Low levels of a Song–Lin-type potential for bottom–charm mesons, bounded by tangent power laws

In the continuum in three dimensions, H = −0.4∇² + V(r), in GeV and GeV⁻¹, for a reduced mass of 1.25, with V(r) = −0.6/√r + 0.5√r. A level (n,ℓ) has n radial nodes and angular momentum ℓ. Bound (0,0), (0,1), (1,0), (0,2), (0,3), (2,0), (1,2), (0,4) and (3,0), with errors relative to each level's kinetic energy.

Bounds are rounded outwards (lower ones down, upper ones up). Errors and gaps come from the printed numbers.

Here V′ = 0.05(6/r + 5)/√r is positive, and V″ = −0.025(18 + 5r)/r^(5/2). If V is a convex function of h(r), each tangent c + a h lies below V and bounds every level from below, by min–max. Concavity gives upper bounds. Any contact radius t is valid. The tables round the best t, and give the tangent's a and c, the level in the potential a h, and the bound that results. Errors are measured from the middle of the node count's intervals, in the last table.

For h = −1/r, rV″ + 2V′ = 0.075(2/r + 5)/√r is positive, so V is convex in h. Then a = 0.05√t (6 + 5t) and c = 0.75√t − 0.3/√t. The Coulomb levels give E ≥ c − 0.625a²/N², with N = n + ℓ + 1. This is best where t³V′ = 0.05t^(3/2) (6 + 5t) equals 0.8N².
level | N | t | a | c | level of a h | lower | error
(0,0) | 1 | 1.21 | 0.66275 | 0.5523 | −0.2745 | 0.277 | 39%
(0,1) | 2 | 2.4 | 1.3943 | 0.9682 | −0.3038 | 0.664 | 23%
(1,0) | 2 | 2.4 | 1.3943 | 0.9682 | −0.3038 | 0.664 | 63%
(0,2) | 3 | 3.4 | 2.1205 | 1.2202 | −0.3123 | 0.907 | 16%
(0,3) | 4 | 4.4 | 2.9367 | 1.4302 | −0.3369 | 1.093 | 12%
(2,0) | 3 | 3.4 | 2.1205 | 1.2202 | −0.3123 | 0.907 | 72%
(1,2) | 4 | 4.4 | 2.9367 | 1.4302 | −0.3369 | 1.093 | 36%
(0,4) | 5 | 5.3 | 3.741 | 1.5963 | −0.3499 | 1.246 | 10%
(3,0) | 4 | 4.4 | 2.9367 | 1.4302 | −0.3369 | 1.093 | 76%

For h = r², rV″ − V′ = −0.375(2/r + 1)/√r is negative, so V is concave in h. Then a = 0.025(6 + 5t)/t^(5/2) and c = 0.375(t − 2)/√t. The oscillator gives E ≤ c + M√(0.4a), with M = 4n + 2ℓ + 3. This is best where t³V′ = 0.05t^(3/2) (6 + 5t) equals 0.2M².
level | M | t | a | c | level of a h | upper | error
(0,0) | 3 | 1.79 | 0.087186 | −0.0589 | 0.5602 | 0.502 | 40%
(0,1) | 5 | 2.9 | 0.03578 | 0.1982 | 0.5982 | 0.797 | 22%
(1,0) | 7 | 3.9 | 0.021224 | 0.3608 | 0.6450 | 1.006 | 44%
(0,2) | 7 | 3.9 | 0.021224 | 0.3608 | 0.6450 | 1.006 | 15%
(0,3) | 9 | 4.9 | 0.014347 | 0.4913 | 0.6818 | 1.174 | 11%
(2,0) | 11 | 5.8 | 0.01080 | 0.5917 | 0.7230 | 1.315 | 44%
(1,2) | 11 | 5.8 | 0.01080 | 0.5917 | 0.7230 | 1.315 | 27%
(0,4) | 11 | 5.8 | 0.01080 | 0.5917 | 0.7230 | 1.315 | 8.9%
(3,0) | 15 | 7.5 | 0.007060 | 0.7531 | 0.7971 | 1.551 | 43%

For h = −1/√r, rV″ + 3V′/2 = 0.25/√r is positive, so V is convex in h. Then a = 0.6 + 0.5t and c = √t. By scaling, E ≥ c + 0.4ε(2.5a)^(4/3), where ε is a node-count bound for −∇² − 1/√r.
level | ε | t | a | c | level of a h | lower | error
(0,0) | −0.43805 | 1.35 | 1.275 | 1.1619 | −0.8220 | 0.339 | 17%
(0,1) | −0.28662 | 2.5 | 1.850 | 1.5811 | −0.8835 | 0.697 | 12%
(1,0) | −0.26321 | 2.8 | 2.000 | 1.6733 | −0.9002 | 0.773 | 29%
(0,2) | −0.22151 | 3.5 | 2.350 | 1.8708 | −0.9393 | 0.931 | 8.7%
(0,3) | −0.18401 | 4.5 | 2.8500 | 2.1213 | −1.0091 | 1.112 | 6.9%
(2,0) | −0.19756 | 4.1 | 2.650 | 2.0248 | −0.9833 | 1.041 | 34%
(1,2) | −0.17682 | 4.7 | 2.9500 | 2.1679 | −1.0153 | 1.152 | 19%
(0,4) | −0.15918 | 5.4 | 3.3000 | 2.3238 | −1.0614 | 1.262 | 5.9%
(3,0) | −0.16171 | 5.3 | 3.2500 | 2.3022 | −1.0566 | 1.245 | 37%

For h = √r, rV″ + V′/2 = −0.3/r^(3/2) is negative, so V is concave in h. Then a = 0.6/t + 0.5 and c = −1.2/√t. By scaling, E ≤ c + 0.4ε(2.5a)^(4/5), where ε is a node-count bound for −∇² + √r.
level | ε | t | a | c | level of a h | upper | error
(0,0) | 1.8334 | 1.57 | 0.882166 | −0.95770 | 1.38073 | 0.424 | 13%
(0,1) | 2.3005 | 2.7 | 0.72222 | −0.7303 | 1.4763 | 0.746 | 4.8%
(1,0) | 2.5507 | 3.4 | 0.67647 | −0.6508 | 1.5534 | 0.903 | 12%
(0,2) | 2.6576 | 3.7 | 0.662162 | −0.62385 | 1.59101 | 0.9672 | 2.6%
(0,3) | 2.9545 | 4.7 | 0.627660 | −0.55352 | 1.69463 | 1.1412 | 1.6%
(2,0) | 3.0512 | 5 | 0.62000 | −0.5367 | 1.7330 | 1.197 | 10%
(1,2) | 3.1204 | 5.2 | 0.61538 | −0.5262 | 1.7617 | 1.236 | 4.5%
(0,4) | 3.2124 | 5.6 | 0.607143 | −0.50709 | 1.79421 | 1.2872 | 1.1%
(3,0) | 3.4522 | 6.5 | 0.59231 | −0.4707 | 1.8904 | 1.420 | 8.7%

A validated node count gives the true levels. They are shown with the gap between the best bounds above, the uncertified kinetic energy and mean radius, and the local power 1 + rV″/V′ there:
level | E between | envelope gap | ⟨T⟩ | ⟨r⟩ | power
(0,0) | 0.3874 and 0.3875 | 30% | 0.285 | 1.64 | 0.08
(0,1) | 0.7317 and 0.7318 | 16% | 0.299 | 2.75 | 0.20
(1,0) | 0.8645 and 0.8646 | 41% | 0.320 | 3.54 | 0.25
(0,2) | 0.95897 and 0.95898 | 11% | 0.320 | 3.78 | 0.26
(0,3) | 1.13560 and 1.13561 | 8.6% | 0.341 | 4.74 | 0.30
(2,0) | 1.1608 and 1.1609 | 44% | 0.354 | 5.27 | 0.31
(1,2) | 1.2200 and 1.2201 | 24% | 0.355 | 5.46 | 0.32
(0,4) | 1.28307 and 1.28308 | 7.0% | 0.360 | 5.67 | 0.33
(3,0) | 1.3864 and 1.3865 | 45% | 0.385 | 6.89 | 0.35

Of the eight steps between these levels in order of energy, the envelopes prove (0,0) < (0,1), (0,1) < (1,0), (1,0) < (0,2), (0,2) < (0,3) and (1,2) < (0,4). Convexity in −1/r itself (Baumgartner–Grosse–Martin) puts (1,0) above (0,1) and (1,2) above (0,3), in fact by 0.13 and 0.084. Concavity in r² puts (1,0) below (0,2), (2,0) below (1,2) and (1,2) below (0,4), in fact by 0.094, 0.059 and 0.063.